Anisotropic two-mode Rabi model with a Kerr term: lowest level of a sector

A doublet (σz = ±1, σ₊ = σ₋† = |↑⟩⟨↓|) couples to untruncated oscillators a and b. In units of a's quantum,
H = a†a + b†b + 0.1σz + 0.2a†²a² + 0.25(abσ₊ + a†b†σ₋) + 0.6(a†b†σ₊ + abσ₋).
Enclose the lowest energy E among the states that H connects to |0,0,↓⟩ (no quanta in a, none in b).

Bounds are rounded outwards (lower ones down, upper ones up). Gaps, misses and percentage errors come from the printed numbers.

abσ₊ annihilates |0,0,↓⟩, and a†b†σ₊ and a†b†σ₋ alternately generate |0,0,↓⟩, |1,1,↑⟩, |2,2,↓⟩, |3,3,↑⟩, |4,4,↓⟩, …. In this chain d(n) = ⟨n|H|n⟩ and β(n) = ⟨n−1|H|n⟩², counting sites from 0.
|2j,2j,↓⟩: d(2j) = 2j + 2j − 0.1 + 0.2(2j)(2j−1) = 0.8j² + 3.6j − 0.1, β(2j) = 0.0625(2j)².
|2j+1,2j+1,↑⟩: d(2j+1) = (2j+1) + (2j+1) + 0.1 + 0.2(2j+1)(2j) = 0.8j² + 4.4j + 2.1, β(2j+1) = 0.36(2j+1)².
Thus d = −0.1, 2.1, 4.3, 7.3, 10.3, 14.1, 17.9, 22.5, … and β = 0, 0.36, 0.25, 3.24, 1, 9, 2.25, 17.64, ….

For any weight q > 0, a link can lower the energy by at most qψ(n)² + (β/q)ψ(n−1)², by a completed square. So H ≥ diag R, with R(n) = d(n) − q(n) − β(n+1)/q(n+1) and q(0) = 0. The weights q(2j) = 2(2j) and q(2j+1) = 2(2j+1) give
R(2j) = 0.8j² + 3.6j − 0.1 − 2(2j) − 0.18(2j+1) = 0.8j² − 0.76j − 0.28,
R(2j+1) = 0.8j² + 4.4j + 2.1 − 2(2j+1) − 0.03125(2j+2) = 0.8j² + 0.3375j + 0.0375.
So R = −0.28, 0.0375, −0.24, 1.175, 1.4, … and E ≥ R(0) = −0.28.

Now keep sites 0 to 3 exact. Beyond site 3, R(n) ≥ R(4) = 1.4 ≥ x = −0.2569, so there the pivots of H − x, eliminated inwards by p(n) = d(n) − x − β(n+1)/p(n+1), are at least q(n). From q(4) = 8, rounding down:
p(3): 7.5569 − 1/8 → 7.4319
p(2): 4.5569 − 3.24/7.4319 → 4.1209
p(1): 2.3569 − 0.25/4.1209 → 2.2962
p(0): 0.1569 − 0.36/2.2962 → 0.0001
All are positive, so E ≥ −0.2569. The state ψ = (100, −26, 3, −1) has Σψ² = 10686 and Σdψ² = −1000 + 1419.6 + 38.7 + 7.3 = 465.6, and the links subtract 2(2600√0.36 + 78√0.25 + 3√3.24) ≥ 3208.8, so ⟨H⟩ ≤ (465.6 − 3208.8)/10686 ≤ −0.2567.

The coupling lowers the level by S = d(0) − E ≈ 0.157. Each row is a separate certificate, whose pivots keep more digits than the worked ones.
last site kept | lower (pivots) | upper (chain cut there) | gap/S | time
1 | −0.2570 | −0.2529 | 0.026 | 3 ms
2 | −0.25689 | −0.25641 | 0.0031 | 3 ms
3 | −0.2567864 | −0.2567795 | 4.4e-5 | 3 ms
4 | −0.25678514 | −0.25678465 | 3.1e-6 | 3 ms
5 | −0.2567849828 | −0.2567849781 | 3.0e-8 | 4 ms

The bound −0.28 misses by 15% of S, of which 88% is ⟨R⟩ − R(0) and 12% the dropped squares. Uncertified, ⟨a†a⟩ ≈ 0.0659, ⟨b†b⟩ ≈ 0.0659 and ⟨σz⟩ ≈ −0.872.

Second-order perturbation theory about site 0 gives −0.1 − 0.36/2.2 ≈ −0.26364, which is too low by 4.4% of S. Fourth order adds (0.36/2.2²)(0.36/2.2 − 0.25/4.4) ≈ 0.00795, and the sum, −0.25569, is too high by 0.70% of S. Without the odd links (rotating-wave approximation) the lowest level is the unpaired |0,0,↓⟩, at −0.1, which is too high by 100% of S.

With the couplings scaled by λ, new round weights, and the miss and S taken from each row's upper bound:
λ | bound from the least R | E | its miss/S
0.25 | −0.11125 | [−0.11020, −0.11019] | 10%
0.5 | −0.14500 | [−0.14044, −0.14043] | 11%
1.5 | −0.5050 | [−0.4390, −0.4389] | 20%
2 | −0.7000 | [−0.6819, −0.6818] | 3.1%
3 | −2.060 | [−1.491, −1.490] | 41%